Squares of differential operators for a quartic dispersion

(a) On the line, with p = −i d/dx, let H = p⁴ + 6p² + (1/2)x⁴ + (1/2)x². Enclose E₀, the infimum of ⟨H⟩.
(b) As in (a), with H = p⁴ + 6p² + 3x⁴ + (1/2)x².
(c) As in (a), with H = p⁴ + 6p² + 6x⁴ + (1/2)x².

Bounds are rounded outwards (lower ones down, upper ones up). Gaps and percentages come from the rounded numbers as printed.

(a) H is real, so take ψ real. Products are reduced by parts: ∫fψψ′ = −½∫f′ψ², ∫fψ′ψ″ = −½∫f′ψ′² and ∫fψψ″ = ∫(½f″ψ² − fψ′²).

The squares
  ‖ψ″‖² = ⟨p⁴⟩
  (1/2)‖x²ψ − ψ‖² = ⟨(1/2)x⁴ − x² + 1/2⟩
  6‖ψ′ + (1/2)xψ‖² = ⟨6p² + (3/2)x² − 3⟩
add up to ⟨H − 5/2⟩, so E₀ ≥ 5/2 = 2.5.

Mixing xψ′ into the squares does better:
  ‖ψ″ + (7/10)x²ψ + (7/6)xψ′ + (4/15)ψ‖² = ⟨p⁴ − (7/180)px²p − (17/10)p² + (49/100)x⁴ − (623/300)x² + 29/25⟩
  (1/100)‖x²ψ + (5/3)xψ′ − (1/3)ψ‖² = ⟨(1/36)px²p + (1/100)x⁴ − (17/300)x² + 1/150⟩
  (1/90)‖xψ′ − (1/2)ψ‖² = ⟨(1/90)px²p + 1/120⟩
  (77/10)‖ψ′ + (45/77)xψ‖² = ⟨(77/10)p² + (405/154)x² − 9/2⟩
  (4/1155)‖xψ‖² = ⟨(4/1155)x²⟩
These add up to ⟨H − 133/40⟩, so E₀ ≥ 133/40 = 3.325.

The state e^(−x²/3) has ⟨p⁴⟩ = 1/3, ⟨p²⟩ = 1/3, ⟨x⁴⟩ = 27/16 and ⟨x²⟩ = 3/4, so E₀ ≤ 1/3 + 2 + 27/32 + 3/8 = 341/96 < 3.553.

The state (1 + x²/4)e^(−x²/2) has ⟨p⁴⟩ = 105/332, ⟨p²⟩ = 55/166, ⟨x⁴⟩ = 537/332 and ⟨x²⟩ = 127/166, so E₀ ≤ 105/332 + 165/83 + 537/664 + 127/332 = 2321/664 < 3.496.

So 3.325 ≤ E₀ ≤ 3.496, a gap of 4.9% of the height above the least value of H's Weyl symbol (3.46). Numerically (uncertified) E₀ ≈ 3.4583. On the same scale the lower bounds 2.500 and 3.325 miss it by 28% and 3.9%, and the upper bounds 3.553 and 3.496 by 2.7% and 1.1%.

(b) The squares
  ‖ψ″ + (1/2)ψ‖² = ⟨p⁴ − p² + 1/4⟩
  3‖x²ψ − (2/3)ψ‖² = ⟨3x⁴ − 4x² + 4/3⟩
  7‖ψ′ + (11/14)xψ‖² = ⟨7p² + (121/28)x² − 11/2⟩
  (5/28)‖xψ‖² = ⟨(5/28)x²⟩
add up to ⟨H − 47/12⟩, so E₀ ≥ 47/12 > 3.91.

Mixing xψ′ into the squares does better:
  ‖ψ″ + (43/25)x²ψ + (46/25)xψ′ + (14/25)ψ‖² = ⟨p⁴ − (34/625)px²p − (74/25)p² + (1849/625)x⁴ − (946/125)x² + 1702/625⟩
  (26/625)‖x²ψ + (11/13)xψ′ − (27/26)ψ‖² = ⟨(242/8125)px²p + (26/625)x⁴ − (24/125)x² + 1323/16250⟩
  (8/325)‖xψ′ + (1/4)ψ‖² = ⟨(8/325)px²p − 3/650⟩
  (224/25)‖ψ′ + (215/224)xψ‖² = ⟨(224/25)p² + (1849/224)x² − 43/5⟩
  (31/5600)‖xψ‖² = ⟨(31/5600)x²⟩
These add up to ⟨H − 29/5⟩, so E₀ ≥ 29/5 = 5.8.

The state e^(−x²/2) has ⟨p⁴⟩ = 3/4, ⟨p²⟩ = 1/2, ⟨x⁴⟩ = 3/4 and ⟨x²⟩ = 1/2, so E₀ ≤ 3/4 + 3 + 9/4 + 1/4 = 25/4 = 6.25.

The state (1 + 2x²/5)e^(−4x²/5) has ⟨p⁴⟩ = 336/415, ⟨p²⟩ = 44/83, ⟨x⁴⟩ = 13425/21248 and ⟨x²⟩ = 635/1328, so E₀ ≤ 336/415 + 264/83 + 40275/21248 + 635/2656 < 6.13.

So 5.80 ≤ E₀ ≤ 6.13, a gap of 5.4% of the height above the least value of H's Weyl symbol (6.08). Numerically (uncertified) E₀ ≈ 6.075. On the same scale the lower bounds 3.91 and 5.80 miss it by 36% and 4.5%, and the upper bounds 6.25 and 6.13 by 2.9% and 0.90%.

(c) The squares
  ‖ψ″ + (1/2)ψ‖² = ⟨p⁴ − p² + 1/4⟩
  6‖x²ψ − (13/24)ψ‖² = ⟨6x⁴ − (13/2)x² + 169/96⟩
  7‖ψ′ + xψ‖² = ⟨7p² + 7x² − 7⟩
add up to ⟨H − 479/96⟩, so E₀ ≥ 479/96 > 4.98.

Mixing xψ′ into the squares does better:
  ‖ψ″ + (61/25)x²ψ + (11/5)xψ′ + (17/25)ψ‖² = ⟨p⁴ − (1/25)px²p − (89/25)p² + (3721/625)x⁴ − (7991/625)x² + 2404/625⟩
  (29/625)‖x²ψ + (20/29)xψ′ − (12/29)ψ‖² = ⟨(16/725)px²p + (29/625)x⁴ − (84/625)x² + 384/18125⟩
  (13/725)‖xψ′ − (2/13)ψ‖² = ⟨(13/725)px²p + 6/1885⟩
  (239/25)‖ψ′ + (283/239)xψ‖² = ⟨(239/25)p² + (80089/5975)x² − 283/25⟩
  (191/11950)‖xψ‖² = ⟨(191/11950)x²⟩
These add up to ⟨H − 2421/325⟩, so E₀ ≥ 2421/325 > 7.44.

The state e^(−2x²/3) has ⟨p⁴⟩ = 4/3, ⟨p²⟩ = 2/3, ⟨x⁴⟩ = 27/64 and ⟨x²⟩ = 3/8, so E₀ ≤ 4/3 + 4 + 81/32 + 3/16 = 773/96 < 8.06.

The state (1 + x²/2)e^(−x²) has ⟨p⁴⟩ = 105/83, ⟨p²⟩ = 55/83, ⟨x⁴⟩ = 537/1328 and ⟨x²⟩ = 127/332, so E₀ ≤ 105/83 + 330/83 + 1611/664 + 127/664 = 2609/332 < 7.86.

So 7.44 ≤ E₀ ≤ 7.86, a gap of 5.4% of the height above the least value of H's Weyl symbol (7.76). Numerically (uncertified) E₀ ≈ 7.758. On the same scale the lower bounds 4.98 and 7.44 miss it by 36% and 4.1%, and the upper bounds 8.06 and 7.86 by 3.9% and 1.3%.